Bound states of a waveguide link with two leads

· · · · · A → ·
· · B · C D · ·
· E F · G H I J
· · K L M · · ·
N O P Q R S · ·
↓ · · · · · · ·

A to S are unit squares. Each arrow continues its row or column to infinity. With hard walls, bound the eigenvalues λₙ of −∇² below the continuum.

Bounds are rounded outwards (lower ones down, upper ones up). Gaps and binding energies come from the printed numbers.

The leads are 1 wide, so the continuum's edge is π² = 9.869604. Cutting off the leads and separating these pieces, with Neumann conditions on all sides that aren't entirely wall, can only lower any level that lies below the edge:

piece | size | hard on | levels/π²
ADH | 1×3 | bottom, top | 0 + (1/3)² = 1/9; 0 + (2/3)² = 4/9; too high: 0 + 1 = 1
B | 1×1 | left, right, top | too high: 1 + (1/2)² = 5/4
CGMR | 1×4 | bottom, top | 0 + (1/4)² = 1/16; 0 + (1/2)² = 1/4; 0 + (3/4)² = 9/16; too high: 0 + 1 = 1
E | 1×1 | left, bottom, top | too high: (1/2)² + 1 = 5/4
FKP | 1×3 | bottom | 0 + (1/6)² = 1/36; 0 + (1/2)² = 1/4; 0 + (5/6)² = 25/36; too high: 1 + (1/6)² = 37/36
IJ | 2×1 | right, bottom, top | too high: (1/4)² + 1 = 17/16
LQ | 1×2 | bottom, top | 0 + (1/2)² = 1/4; too high: 0 + 1 = 1
N | 1×1 | left, top | (1/2)² + (1/2)² = 1/2; too high: (1/2)² + (3/2)² = 5/2
O | 1×1 | bottom, top | too high: 0 + 1 = 1
S | 1×1 | right, bottom, top | too high: (1/2)² + 1 = 5/4

With ten values below 1, at most ten levels lie there. Hard walls around CDGH (2×2, with 1/2) and KLMPQR (3×2, with 13/36 and 25/36) prove at least three.

Cut each lead off. A hard wall at the cut raises the levels. A Robin wall with the coefficient κ = √(t − ε), where t is that lead's threshold, can only lower any level that lies below the energy ε. With ε at the edge, finite elements (Lehmann–Goerisch from below, Ritz from above) bracket the count:

lead kept, in widths | Robin levels ≥ | hard levels ≤ | count | time
0 | 3.273, 4.264, 5.865, 7.924, 8.050, 8.268, 9.544, 9.968 | 3.274, 4.303, 5.871, 8.045, 9.107, 9.746, 9.921 | 6 to 7 | 1.0 s
1/2 | 3.273, 4.285, 5.868, 8.035, 8.494, 8.882, 9.582, 9.971 | 3.274, 4.289, 5.870, 8.042, 8.827, 9.500, 9.790, 10.22 | 7 | 1.0 s
3/2 | 3.273, 4.287, 5.868, 8.038, 8.633, 9.090, 9.609, 9.964 | 3.274, 4.288, 5.869, 8.040, 8.671, 9.200, 9.670, 10.03 | 7 | 1.0 s

Putting ε at each level gives the lower bounds below, and trial tails that decay at the rate κ give the upper ones. Binding is the edge minus the upper bound.

n | κ | lower | upper | binding/edge | gap/binding
1 | 2.568 | 3.27323 | 3.27326 | 66.8% | 0.00045%
2 | 2.362 | 4.28720 | 4.28724 | 56.6% | 0.00072%
3 | 2 | 5.86868 | 5.86874 | 40.5% | 0.0015%
4 | 1.352 | 8.03816 | 8.03893 | 18.5% | 0.042%
5 | 1.103 | 8.65152 | 8.65169 | 12.3% | 0.014%
6 | 0.8538 | 9.14018 | 9.14034 | 7.39% | 0.022%
7 | 0.4866 | 9.63249 | 9.63271 | 2.40% | 0.093%

So exactly seven levels lie below the edge. The maps give the trial probabilities in percent (uncertified), with the sign of ψ, or ± where both signs matter.

n = 1, with under 1% in the leads:
 ·  ·  ·  ·  · <1  ·  ·
 ·  · <1  · <1 <1  ·  ·
 · <1  1  ·  1 <1 <1 <1
 ·  · 11 28 12  ·  ·  ·
<1 <1 10 26 11 <1  ·  ·

n = 2, with under 1% in the leads (rounding makes the sum 99%):
  ·   ·   ·   ·   ·  +1   ·   ·
  ·   ·  <1   · +20 +26   ·   ·
  ·  <1  <1   · +24 +26  +1  <1
  ·   ·  <1  <1  +1   ·   ·   ·
 <1  <1  <1  <1  <1  <1   ·   ·

n = 3, with under 1% in the leads:
  ·   ·   ·   ·   ·  <1   ·   ·
  ·   ·  <1   ·  <1  +1   ·   ·
  ·  <1  +3   ·  ±1  <1  <1  <1
  ·   · +21  ±8 −20   ·   ·   ·
 <1  +1 +18  ±7 −19  −1   ·   ·

n = 4, with under 1% in the leads:
  ·   ·   ·   ·   ·  <1   ·   ·
  ·   ·  +7   ·  <1  −1   ·   ·
  · +12 +55   ·  +1  <1  <1  <1
  ·   · +10  ±1  +2   ·   ·   ·
 <1  −1  −5  −4  +1  <1   ·   ·

n = 5, with 10% in the leads:
  ·   ·   ·   ·   · +28   ·   ·
  ·   ·  <1   ·  ±2 +24   ·   ·
  ·  <1  +2   · −18  −4  <1  <1
  ·   ·  <1  <1  −5   ·   ·   ·
 <1  −1  −1  +2  +3  <1   ·   ·

n = 6, with 24% in the leads:
  ·   ·   ·   ·   ·  <1   ·   ·
  ·   ·  <1   ·  <1  <1   ·   ·
  ·  <1  +1   ·  <1  <1  <1  <1
  ·   ·  <1  −3  +1   ·   ·   ·
+40 +22  +4  −1  +3  +1   ·   ·

n = 7, with 12% in the leads:
  ·   ·   ·   ·   ·  −9   ·   ·
  ·   ·  <1   ·  −1  ±3   ·   ·
  ·  +1  +2   ·  −8 +13  +8  +1
  ·   ·  −1  −7 −12   ·   ·   ·
 −1  <1  +1  +6 +12  +2   ·   ·